Bounds on ground-state correlations in the Hubbard model on a chain with four-rings and four sites per cell at n = 1

Spin-½ electrons move on an infinite one-dimensional lattice with sites A, B, C and D in each cell. Each cell's bonds, with the far end's cell offset in brackets, are of four types:
  α: A–C
  β: A–D, B–C
  γ: B–D
  δ: B–B(1), D–D(1)
Coordination numbers are 2 for A and C, and 4 for B and D.

  H = −Σ_bonds t T_ij + Σ_sites (U/2) q_i²,

with T_ij = Σ_σ (c†_iσ c_jσ + h.c.) and q_i = n_i − 1. Here t = 1 and U = 4. There is n = 1 electron per site, and e is the ground-state energy per site. What can be proved about ⟨q(B0)²⟩ and ⟨S(D0)·S(D1)⟩, with S_i the spin at i, and about other local means, in any ground state averaged over the translations and point symmetries of H? Sites are named by position, so B1 is site B of cell 1.

Bounds and proved ranges are rounded outwards (lower ends down, upper ends up). Percentages and ratios come from the printed numbers.

Averaging also over spin rotations and the particle–hole symmetry changes none of the means bounded here. The state's expectation values (moments) have the given density, and obey four more kinds of constraint. Minimizing and maximizing a mean over all symmetric moments that do so is a semidefinite program, whose dual certifies the range.

Positivity: ⟨O†O⟩ ≥ 0 for every O on one bond, and for all linear combinations of the following. Operators are taken from windows: those of radius 0 to 3, counted in bonds, around the site A0 hold 1, 3, 6 and 12 sites. The largest supplies c_i; b_i. That of radius 2 supplies S_i; {n_i, n_i²}; c_i c_i; c†_i c_j; c_i c_j; q_i c_j; S_i c_j; c†_i c_j c_j; S_i S_j; S_i c_l. Here a pair i, j is a bond; l is two bonds from i; b_iσ = (2n_i,−σ − 1)c_iσ. Adjoints and all spin components are included. Positivity is also imposed for all O on the sites A0 B0 C0 D0 and B0 D0 B1 D1. These involve 784 moments and give e ≥ −0.7779.

Energy: a ground state lies below every trial state. Uncorrelated sites, filled at random so as to minimize just the on-site terms, have energy 0. A Hartree–Fock state in a doubled cell (local spins up to 0.40, hardly any net spin) gives e ≤ −0.6281. Matrix-product states of bond dimension 16, 40 and 100 give e ≤ −0.6307, −0.6858 and −0.7019. So the moments' energy is held below −0.7019.

Stationarity: ⟨[H, O]⟩ = 0 for every number-conserving O. A search among O of low degree gave 21 independent equations with no new moments, raising the bound to −0.7707. Of five simple examples, the three most violated without stationarity follow. We write P_ij = c†_i↑ c†_i↓ c_j↓ c_j↑ + h.c., X_ij = Σ_σ (c†_iσ c_jσ + h.c.)(n_i,−σ − ½), Y_ij = Σ_σ (c†_iσ c_jσ + h.c.)(n_i,−σ − n_j,−σ)², S_ij = ½ c†_i σ c_j + h.c. (σ being the Pauli matrices) and R_kij = c†_k↑ c†_k↓ (c_i↓ c_j↑ + c_j↓ c_i↑) + h.c.
O = Σ_σ (n_i,−σ − ½) c†_iσ c_jσ − h.c., with i = B2, j = B1, gives after merging equivalent terms
  −1 + 2⟨q(B1)²⟩ − ⟨q(B1) q(B2)⟩ + 4⟨S(B1)·S(B2)⟩ + 2⟨P(B1,B2)⟩ + 2⟨Y(B1,B2)⟩ + ⟨X(B1,C2)⟩ + ⟨X(B1,D2)⟩ + ⟨X(B0,B2)⟩ − 0.5⟨q(B2) T(B1,C2)⟩ + 2⟨S(B2)·S(B1,C2)⟩ + ⟨R(B2,B1,C2)⟩ − 0.5⟨q(B2) T(B1,D2)⟩ + 2⟨S(B2)·S(B1,D2)⟩ + ⟨R(B2,B1,D2)⟩ − 0.5⟨q(B2) T(B1,B3)⟩ + 2⟨S(B2)·S(B1,B3)⟩ + ⟨R(B2,B1,B3)⟩ = 0.
Without stationarity, the moments found at the lowest and highest ⟨q(B0)²⟩ make it −1.48 and 1.28.
O = Σ_σ (n_i,−σ − ½) c†_iσ c_jσ − h.c., with i = D0, j = B0, gives after merging equivalent terms
  −1 + 2⟨q(B0)²⟩ + ⟨X(B0,A0)⟩ − ⟨q(B0) q(D0)⟩ + 4⟨S(B0)·S(D0)⟩ + 2⟨P(B0,D0)⟩ + 2⟨Y(B0,D0)⟩ + 2⟨X(B0,D1)⟩ − 0.5⟨q(D0) T(A0,B0)⟩ + 2⟨S(D0)·S(A0,B0)⟩ + ⟨R(D0,A0,B0)⟩ − ⟨q(D0) T(B0,D1)⟩ + 4⟨S(D0)·S(B0,D1)⟩ + 2⟨R(D0,B0,D1)⟩ = 0.
From the best trial state's unrounded means these terms are about −1.000, 0.501, 0.082, 0.028, −0.538, 0.055, 0.717, 0.076, 0.040, −0.036, 0.081, 0.084, −0.263 and 0.168, with sum −0.005. Without stationarity, the moments found at the lowest and highest ⟨q(B0)²⟩ make it −0.95 and 0.47.
O = Σ_σ (n_i,−σ − ½) c†_iσ c_jσ − h.c., with i = D0, j = A0, gives after merging equivalent terms
  −1 + 2⟨q(B0)²⟩ + ⟨X(B0,A0)⟩ − ⟨q(A0) q(D0)⟩ + 4⟨S(A0)·S(D0)⟩ + 2⟨P(A0,D0)⟩ + 2⟨Y(A0,D0)⟩ − 0.5⟨q(D0) T(A0,B0)⟩ + 2⟨S(D0)·S(A0,B0)⟩ + ⟨R(D0,A0,B0)⟩ − ⟨q(D0) T(A0,D1)⟩ + 4⟨S(D0)·S(A0,D1)⟩ + 2⟨R(D0,A0,D1)⟩ = 0.
From the best trial state's unrounded means these terms are about −1.00000, 0.50106, 0.08191, 0.05414, −0.85304, 0.10828, 1.15288, 0.04034, −0.03626, 0.08067, 0.11545, −0.47772 and 0.23090, with sum −0.00139. Without stationarity, the moments found at the lowest and highest ⟨q(B0)²⟩ make it −0.79 and 0.63.

Stability: the state is a ground state of H − μN for some chemical potential μ, so ⟨O†[H − μN, O]⟩ ≥ 0. This is imposed for linear combinations of one-site operators from the window of radius 2. Particle–hole symmetry allows μ = 0, so they may add or remove particles. For Hermitian O it is the sum rule ⟨[O, [H, O]]⟩ ≥ 0:
  O = q(B0) gives ⟨T(B0,C0)⟩ + ⟨T(B0,D0)⟩ + 2⟨T(B0,B1)⟩ ≥ 0.

The table has the proved ranges as constraints are added, and then as some are weakened again.
constraints | ⟨q(B0)²⟩ | ⟨S(D0)·S(D1)⟩ | seconds
single bonds and energy | 0.010 to 0.880 | −0.742 to 0.242 | 0.1
positivity and energy | 0.117 to 0.428 | −0.397 to 0.031 | 4
+ stationarity | 0.188 to 0.394 | −0.366 to 0.014 | 5
+ stability | 0.188 to 0.394 | −0.366 to 0.014 | 5
all four, with the mean-field ceiling −0.6281 | 0.148 to 0.451 | −0.397 to 0.116 | 5
no energy ceiling | 0.019 to 0.468 | −0.433 to 0.242 | 4
no energy ceiling and no stability | 0.000 to 1.000 | −0.441 to 0.250 | 4
For ⟨q(B0)²⟩, stationarity narrows the range by 34%. With no ceiling it is 2.2 times as wide, and there stability cuts 55% of the range. For ⟨S(D0)·S(D1)⟩, stationarity narrows the range by 11%. With no ceiling it is 1.8 times as wide.

With all constraints, the proved ranges are these, beside uncertified values.
mean | bonds apart | proved range | best trial state | mean field
⟨q(B0)²⟩ | 0 | 0.188 to 0.394 | 0.251 | 0.273
⟨q(A0)²⟩ | 0 | 0.118 to 0.271 | 0.182 | 0.178
⟨T(A0,D0)⟩ | 1 | 0.306 to 1.141 | 0.725 | 0.746
⟨T(A0,C0)⟩ | 1 | 0.342 to 1.396 | 1.049 | 0.831
⟨T(B0,D0)⟩ | 1 | 0.026 to 0.903 | 0.496 | 0.553
⟨T(D0,D1)⟩ | 1 | 0.538 to 1.135 | 0.772 | 0.722
⟨S(D0)·S(D1)⟩ | 1 | −0.366 to 0.014 | −0.201 | −0.162
⟨S(A0)·S(C0)⟩ | 1 | −0.596 to 0.066 | −0.413 | −0.226
⟨S(B0)·S(D0)⟩ | 1 | −0.435 to 0.135 | −0.134 | −0.142
⟨S(A0)·S(D0)⟩ | 1 | −0.481 to 0.044 | −0.213 | −0.187
⟨S(D0)·S(D2)⟩ | 2 | −0.423 to 0.184 | 0.071 | 0.114
⟨q(B0) q(D0)⟩ | 1 | −0.156 to 0.120 | −0.028 | −0.038
⟨q(D0) q(D1)⟩ | 1 | −0.191 to 0.041 | −0.056 | −0.065
⟨q(A0) q(C0)⟩ | 1 | −0.149 to −0.014 | −0.094 | −0.086
⟨q(A0) q(D0)⟩ | 1 | −0.121 to 0.008 | −0.054 | −0.069
⟨P(B0,D0)⟩ | 1 | −0.097 to 0.139 | 0.028 | 0.038

The sign of the spin correlation is left open for ⟨S(D0)·S(D1)⟩, ⟨S(A0)·S(C0)⟩, ⟨S(B0)·S(D0)⟩, ⟨S(A0)·S(D0)⟩ and ⟨S(D0)·S(D2)⟩. The ranges exclude none of the mean-field values. The energy itself is known to 9.8% of the 0.7019 gained over the uncorrelated sites: −0.7707 ≤ e ≤ −0.7019.